A quantum Hall bilayer at total filling 2/5 of graphene's N = 1 Landau level, with softened Coulomb repulsion

Spin-polarized electrons, half in each of two infinite planes, are confined to graphene's N = 1 Landau level, at total filling ν = 2/5, with no tunnelling. Lengths are in magnetic lengths ℓ, and energies in e²/ℓ. The Coulomb law is softened over a length 1. The pair potential is v(r) = 1/√(r² + 1), with transform v̂(k) = 2π exp(−k)/k. The level's form factor is F = 1 − (1/4)x, with x = k². Between the layers it is v_o = v(√(r² + d²)), for separations d = 0.4, 1 and 4. We bound ε, the least interaction energy per particle less the uniform mean field, in this projected model.

Bounds are rounded outwards: lower ones and their terms down, and upper ones (the trial states' energies) up. Gaps and percentages come from the printed numbers.

A particle has on average aₘ ≥ 0 partners of relative angular momentum m in its own layer, and bₘ ≥ 0 in the other. The guiding centres Rⱼ have three nonnegative structure factors s = ⟨|Σⱼσⱼ exp(ik·Rⱼ)|²⟩/N, averaged over angles. In s₊, σ = 1 and the mean density's peak is removed; in s₋, σ = ±1 by layer; and in sₓ, σ flips the layer. With [f] = ∫s f exp(−x/2) dx, x = k² and Laguerre's Lₘ(x),

aₘ = 2/5 − 2(−1)ᵐ + ([Lₘ]₊ + [Lₘ]₋)/2, bₘ = 2/5 + ([Lₘ]₊ − [Lₘ]₋)/2, [Lₘ]ₓ = (−1)ᵐ(2 − bₘ).

The last relation holds because swapping a pair's labels is, by the statistics, swapping its positions. Likewise aₘ = 0 for even m. With U_± = F²(v̂ ± v̂_o)/(8π), ε = ε₀ + ([U₊]₊ + [U₋]₋)/2, where ε₀ = −½∫(U₊ + U₋) exp(−x/2) dx = −0.26740, rounded down. Since s ≥ 0, any W ≤ U has [W] ≤ [U], and any Y ≥ 0 has [Y] ≥ 0. A certificate is a W whose moment the constraints bound from below. Interval arithmetic proves each inequality for all x > 0.

d = 0.4.
W₊ = 0.025375L₀ + 0.01065L₁ + 0.00334L₂ + 0.000535L₃ = 0.0399 − 0.018935x + 0.004945x²/2 − 0.000535x³/6 ≤ U₊
W₋ = 0.004695L₀ + 0.00266L₁ + 0.00118L₂ + 0.000475L₃ = 0.00901 − 0.006445x + 0.002605x²/2 − 0.000475x³/6 ≤ U₋
Y = 0.00001L₀ ≥ 0

x | 0.5 | 1.2 | 2 | 3.1 | 4 | 6.8 | 12.9
U₊ | 0.2599 | 0.0718 | 0.0204 | 0.0023 | 0 | 0.0063 | 0.0167
W₊ | 0.0310 | 0.0206 | 0.0112 | 0.0023 | −0.0020 | −0.0026 | 0.0157
U₋ | 0.0071 | 0.0030 | 0.0011 | 0.0002 | 0 | 0.0006 | 0.0023
W₋ | 0.0061 | 0.0030 | 0.0007 | −0.0008 | −0.0010 | 0.0005 | −0.0273
Y | 0.00001 | 0.00001 | 0.00001 | 0.00001 | 0.00001 | 0.00001 | 0.00001

So [W₊]₊ + [W₋]₋ − [Y]ₓ = 0.04052 − 0.0798ν + 0.02069b₀ + 0.01331a₁ + 0.00799b₁ + 0.00216b₂ + 0.00101a₃ + 0.00006b₃, and ε ≥ −0.26740 + 0.00430 = −0.26310.

d = 1.
W₊ = 0.0313L₀ + 0.0139L₁ + 0.0053L₂ + 0.00145L₃ = 0.05195 − 0.02885x + 0.00965x²/2 − 0.00145x³/6 ≤ U₊
W₋ = 0.02L₀ + 0.0114L₁ + 0.0047L₂ + 0.00145L₃ = 0.03755 − 0.02515x + 0.00905x²/2 − 0.00145x³/6 ≤ U₋
Y = 0.0001L₀ ≥ 0

x | 0.5 | 1 | 1.4 | 2 | 2.9 | 4 | 8.2 | 8.5
U₊ | 0.2330 | 0.0859 | 0.0441 | 0.0167 | 0.0030 | 0 | 0.0072 | 0.0076
W₊ | 0.0387 | 0.0277 | 0.0204 | 0.0116 | 0.0030 | −0.0017 | 0.0066 | 0.0069
U₋ | 0.0339 | 0.0175 | 0.0106 | 0.0048 | 0.0010 | 0 | 0.0038 | 0.0041
W₋ | 0.0261 | 0.0167 | 0.0105 | 0.0034 | −0.0032 | −0.0061 | 0.0023 | 0.0023
Y | 0.0001 | 0.0001 | 0.0001 | 0.0001 | 0.0001 | 0.0001 | 0.0001 | 0.0001

So [W₊]₊ + [W₋]₋ − [Y]ₓ = 0.066 − 0.1039ν + 0.0114b₀ + 0.0253a₁ + 0.0025b₁ + 0.0006b₂ + 0.0029a₃, and ε ≥ −0.26740 + 0.01222 = −0.25518.

d = 4.
W₊ = 0.060815L₀ + 0.03319L₁ + 0.016665L₂ + 0.00752L₃ + 0.00279L₄ + 0.00083L₅ = 0.12181 − 0.10439x + 0.064265x²/2 − 0.02698x³/6 + 0.00694x⁴/24 − 0.00083x⁵/120 ≤ U₊
W₋ = 0.059895L₀ + 0.03303L₁ + 0.016675L₂ + 0.00752L₃ + 0.00277L₄ + 0.0008L₅ = 0.12069 − 0.10402x + 0.063855x²/2 − 0.0266x³/6 + 0.00677x⁴/24 − 0.0008x⁵/120 ≤ U₋
Y = 0.00002L₀ + 0.00001L₂ = 0.00003 − 0.00002x + 0.00001x²/2 ≥ 0

x | 0.5 | 1 | 1.5 | 1.6 | 2.5 | 4 | 5.6 | 5.7
U₊ | 0.1481 | 0.0540 | 0.0239 | 0.0205 | 0.0046 | 0 | 0.0016 | 0.0017
W₊ | 0.0771 | 0.0453 | 0.0238 | 0.0204 | 0.0020 | −0.0025 | 0.0015 | 0.0016
U₋ | 0.1188 | 0.0495 | 0.0229 | 0.0197 | 0.0045 | 0 | 0.0016 | 0.0017
W₋ | 0.0761 | 0.0444 | 0.0229 | 0.0196 | 0.0013 | −0.0029 | 0.0016 | 0.0017
Y | 0.00002 | 0.00002 | 0.00001 | 0.00001 | 0.00001 | 0.00003 | 0.0001 | 0.0001

So [W₊]₊ + [W₋]₋ − [Y]ₓ = 0.15338 − 0.24362ν + 0.00094b₀ + 0.06622a₁ + 0.00016b₁ + 0.01504a₃ + 0.00002b₄ + 0.00163a₅ + 0.00003b₅, and ε ≥ −0.26740 + 0.02796 = −0.23944.

Upper bounds come from Hartree–Fock states. In a coherent one every electron is in the layers' even superposition, and in a staggered one each layer has its own shifted copy of the pattern.

State | d = 0.4 | d = 1 | d = 4
coherent uniform occupation | −0.1053 | −0.0991 | −0.0754
coherent stripes | −0.2226 (period 4.6) | −0.2113 (period 4.7) | −0.1639 (period 4.7)
coherent triangular Wigner crystal | −0.2349 | −0.2227 | −0.1721
coherent triangular crystal of 2-particle bubbles | −0.2278 | −0.2168 | −0.1684
coherent triangular crystal of 3-particle bubbles | −0.2120 | −0.2028 | −0.1597
staggered stripes | −0.2215 (period 9) | −0.2088 (period 7.8) | −0.1946 (period 5.5)
staggered triangular Wigner crystal | −0.2304 | −0.2282 | −0.2241
staggered square Wigner crystal | −0.2357 | −0.2314 | −0.2225
staggered square crystal of 2-particle bubbles | −0.2245 | −0.2130 | −0.1784

Optimized lower bounds follow, first from the pair constraints up to a given m, and last with one group of them left out.

Constraints | d = 0.4 | d = 1 | d = 4 | Time
s ≥ 0 alone | −0.2674 | −0.2674 | −0.2674 | –
m ≤ 1 | −0.2657 | −0.2625 | −0.2601 | 0.08 s
m ≤ 3 | −0.2631 | −0.2549 | −0.2448 | 0.1 s
m ≤ 5 | −0.2631 | −0.2540 | −0.2394 | 0.2 s
m ≤ 7 | −0.2630 | −0.2540 | −0.2385 | 0.2 s
m ≤ 11 | −0.2627 | −0.2537 | −0.2384 | 0.3 s
m ≤ 15 | −0.2626 | −0.2534 | −0.2383 | 0.5 s
m ≤ 19 | −0.2626 | −0.2533 | −0.2382 | 0.6 s
m ≤ 19 without the statistics' zeros | −0.2626 | −0.2534 | −0.2383 | –
m ≤ 18 without aₘ ≥ 0 | −0.2672 | −0.2669 | −0.2668 | –
m ≤ 19 without bₘ ≥ 0 | −0.2648 | −0.2556 | −0.2385 | –
m ≤ 19 without sₓ ≥ 0 | −0.2626 | −0.2533 | −0.2382 | –

With gaps relative to the best trial energy:
At d = 0.4, −0.2626 ≤ ε ≤ −0.2357 (11%).
At d = 1, −0.2533 ≤ ε ≤ −0.2314 (9.5%).
At d = 4, −0.2382 ≤ ε ≤ −0.2241 (6.3%).

The first amplitudes at the relaxations' optima are uncertified, and 0 means under 0.0005.

m | 0 | 1 | 2 | 3 | 4 | 5 | 6 | 7
pseudopotential Vₘ in a layer | 0.476 | 0.380 | 0.317 | 0.272 | 0.240 | 0.217 | 0.199 | 0.185
d = 0.4, Vₘ across | 0.464 | 0.373 | 0.312 | 0.269 | 0.238 | 0.216 | 0.198 | 0.185
d = 0.4, aₘ | 0 | 0 | 0 | 0 | 0 | 1.93 | 0 | 0
d = 0.4, bₘ | 0 | 0 | 0 | 0.86 | 3.38 | 0 | 0 | 0
d = 1, Vₘ across | 0.415 | 0.344 | 0.294 | 0.258 | 0.231 | 0.210 | 0.194 | 0.181
d = 1, aₘ | 0 | 0 | 0 | 0 | 0 | 0.45 | 0 | 2.71
d = 1, bₘ | 0 | 0 | 0 | 1.66 | 2.45 | 0 | 0 | 0
d = 4, Vₘ across | 0.212 | 0.198 | 0.186 | 0.175 | 0.166 | 0.158 | 0.151 | 0.145
d = 4, aₘ | 0 | 0 | 0 | 0 | 0 | 0 | 0 | 0.87
d = 4, bₘ | 0 | 0 | 0.85 | 2.29 | 0 | 0 | 0 | 0